20 free fermions in a polyomino of 16 squares

· A · B C ·
· D E F G H
I J K L · ·
M N O P · ·

A to P are unit squares. Spinless fermions fill the lowest 20 levels λₙ of the continuum −∇² in their union, which has hard walls. Bound each level and the total energy. Which particle numbers close a shell?

Bounds, including those on the gaps between levels, are rounded outwards (lower ones down, upper ones up). Gaps and percentages come from the printed bounds.

With area 16, the Li–Yau bound on the sum is 2π×20²/16 ≥ 157.0. Cutting the region into rectangles, and freeing each side that isn't entirely wall, lowers every level. A rectangle's levels are π² times the sum of (half-waves/length)² along x and y:

piece | size | hard on | levels/π²
A | 1×1 | left, right, top | 1 + (1/2)² = 5/4; too high: 1 + (3/2)² = 13/4
BC | 2×1 | left, right, top | (1/2)² + (1/2)² = 1/2; 1 + (1/2)² = 5/4; too high: (1/2)² + (3/2)² = 5/2
DEFG | 4×1 | left | (1/8)² + 0 = 1/64; (3/8)² + 0 = 9/64; (5/8)² + 0 = 25/64; (7/8)² + 0 = 49/64; (1/8)² + 1 = 65/64; (3/8)² + 1 = 73/64; (9/8)² + 0 = 81/64; (5/8)² + 1 = 89/64; too high: (7/8)² + 1 = 113/64
H | 1×1 | right, bottom, top | (1/2)² + 1 = 5/4; too high: (3/2)² + 1 = 13/4
IJKLMNOP | 4×2 | left, right, bottom | (1/4)² + (1/4)² = 1/8; (1/2)² + (1/4)² = 5/16; (1/4)² + (3/4)² = 5/8; (3/4)² + (1/4)² = 5/8; (1/2)² + (3/4)² = 13/16; 1 + (1/4)² = 17/16; (3/4)² + (3/4)² = 9/8; 1 + (3/4)² = 25/16; too high: (1/4)² + (5/4)² = 13/8

Hard partitions raise every level:

piece | size | levels/π²
A | 1×1 | 1 + 1 = 2; too high: 1 + 2² = 5
BC, GH | 2×1 | (1/2)² + 1 = 5/4; 1 + 1 = 2; too high: (3/2)² + 1 = 13/4
DEFJKLNOP | 3×3 | (1/3)² + (1/3)² = 2/9; (1/3)² + (2/3)² = 5/9; (2/3)² + (1/3)² = 5/9; (2/3)² + (2/3)² = 8/9; (1/3)² + 1 = 10/9; 1 + (1/3)² = 10/9; (2/3)² + 1 = 13/9; 1 + (2/3)² = 13/9; (1/3)² + (4/3)² = 17/9; (4/3)² + (1/3)² = 17/9; 1 + 1 = 2; (2/3)² + (4/3)² = 20/9; (4/3)² + (2/3)² = 20/9; too high: 1 + (4/3)² = 25/9
IM | 1×2 | 1 + (1/2)² = 5/4; 1 + 1 = 2; too high: 1 + (3/2)² = 13/4

Crouzeix–Raviart levels μₙ on triangles of diameter at most h give 1/λₙ ≤ 1/μₙ + (0.1893h)² (Liu). This proves λ₂₇ ≥ 27.8, which lets the Lehmann–Goerisch method turn 26 piecewise polynomial Ritz functions into lower bounds. Level by level, there are four lower bounds and two upper ones:

n | ≥ cut | ≥ enclosing 6×4 box | ≥ Liu | ≥ Lehmann | ≤ Ritz | ≤ partitioned
1 | 0.15 | 0.89 | 1.86 | 1.87528 | 1.87529 | 2.20
2 | 1.23 | 1.71 | 3.62 | 3.65907 | 3.65910 | 5.49
3 | 1.38 | 2.74 | 4.55 | 4.58834 | 4.58836 | 5.49
4 | 3.08 | 3.08 | 5.25 | 5.29465 | 5.29467 | 8.78
5 | 3.85 | 3.56 | 6.79 | 6.84416 | 6.84418 | 10.97
6 | 4.93 | 4.93 | 8.32 | 8.42029 | 8.42032 | 10.97
7 | 6.16 | 5.00 | 9.70 | 9.82968 | 9.82973 | 12.34
8 | 6.16 | 5.82 | 10.17 | 10.30626 | 10.30631 | 12.34
9 | 7.55 | 6.64 | 10.43 | 10.56064 | 10.56068 | 12.34
10 | 8.01 | 6.85 | 11.76 | 11.89957 | 11.89962 | 14.26
11 | 10.02 | 7.47 | 12.51 | 12.67000 | 12.67005 | 14.26
12 | 10.48 | 8.01 | 13.52 | 13.71764 | 13.71770 | 18.65
13 | 11.10 | 9.32 | 14.47 | 14.70342 | 14.70349 | 18.65
14 | 11.25 | 9.93 | 15.17 | 15.39794 | 15.39803 | 19.74
15 | 12.33 | 10.14 | 16.35 | 16.61581 | 16.61593 | 19.74
16 | 12.33 | 10.48 | 17.00 | 17.25999 | 17.26037 | 19.74
17 | 12.33 | 10.96 | 18.21 | 18.50981 | 18.51028 | 19.74
18 | 12.49 | 12.33 | 19.35 | 19.73919 | 19.73922 | 19.74
19 | 13.72 | 12.33 | 19.43 | 19.85742 | 19.85808 | 21.94
20 | 15.42 | 12.40 | 20.35 | 20.74571 | 20.74619 | 21.94

Below, bracketing sums the cut and partitioned columns, and the finer Liu row and the last row sum theirs. The other rows are separate runs. Rows with a polynomial degree use Lehmann–Goerisch and Ritz, on meshes that are plain or graded towards the re-entrant corners. Liu's totals are compared with the last upper bound.

method | size | total ≥ | total ≤ | gap/upper | time
bracketing | 5 and 5 pieces | 163 | 290 | 44% | –
Liu, h = 0.50 | 362 edges | 197.9 | – | 18% | 50 ms
Liu, h = 0.13 | 6056 edges | 238.8 | – | 1.5% | 0.8 s
degree 2 | 107 functions | no bound, as Ritz value 26 is 30.91 | 262.7 | – | 8 ms
degree 3 | 256 functions | 238.2 | 243.8 | 2.3% | 30 ms
degree 3, graded | 766 functions | 241.5 | 243.1 | 0.66% | 80 ms
degree 5, graded | 3646 functions | 242.4948 | 242.4976 | 0.0012% | 0.3 s

With λ₂₁ ≥ 22.31461, the lower bounds' mean spacing is 1.02. The widest proved gaps follow one particle (at least 1.78, or 1.7 spacings), five particles (at least 1.57, or 1.5 spacings) and 20 particles (at least 1.56, or 1.5 spacings). Even the narrowest, after 18 particles, is at least 0.11, so all 20 levels are simple.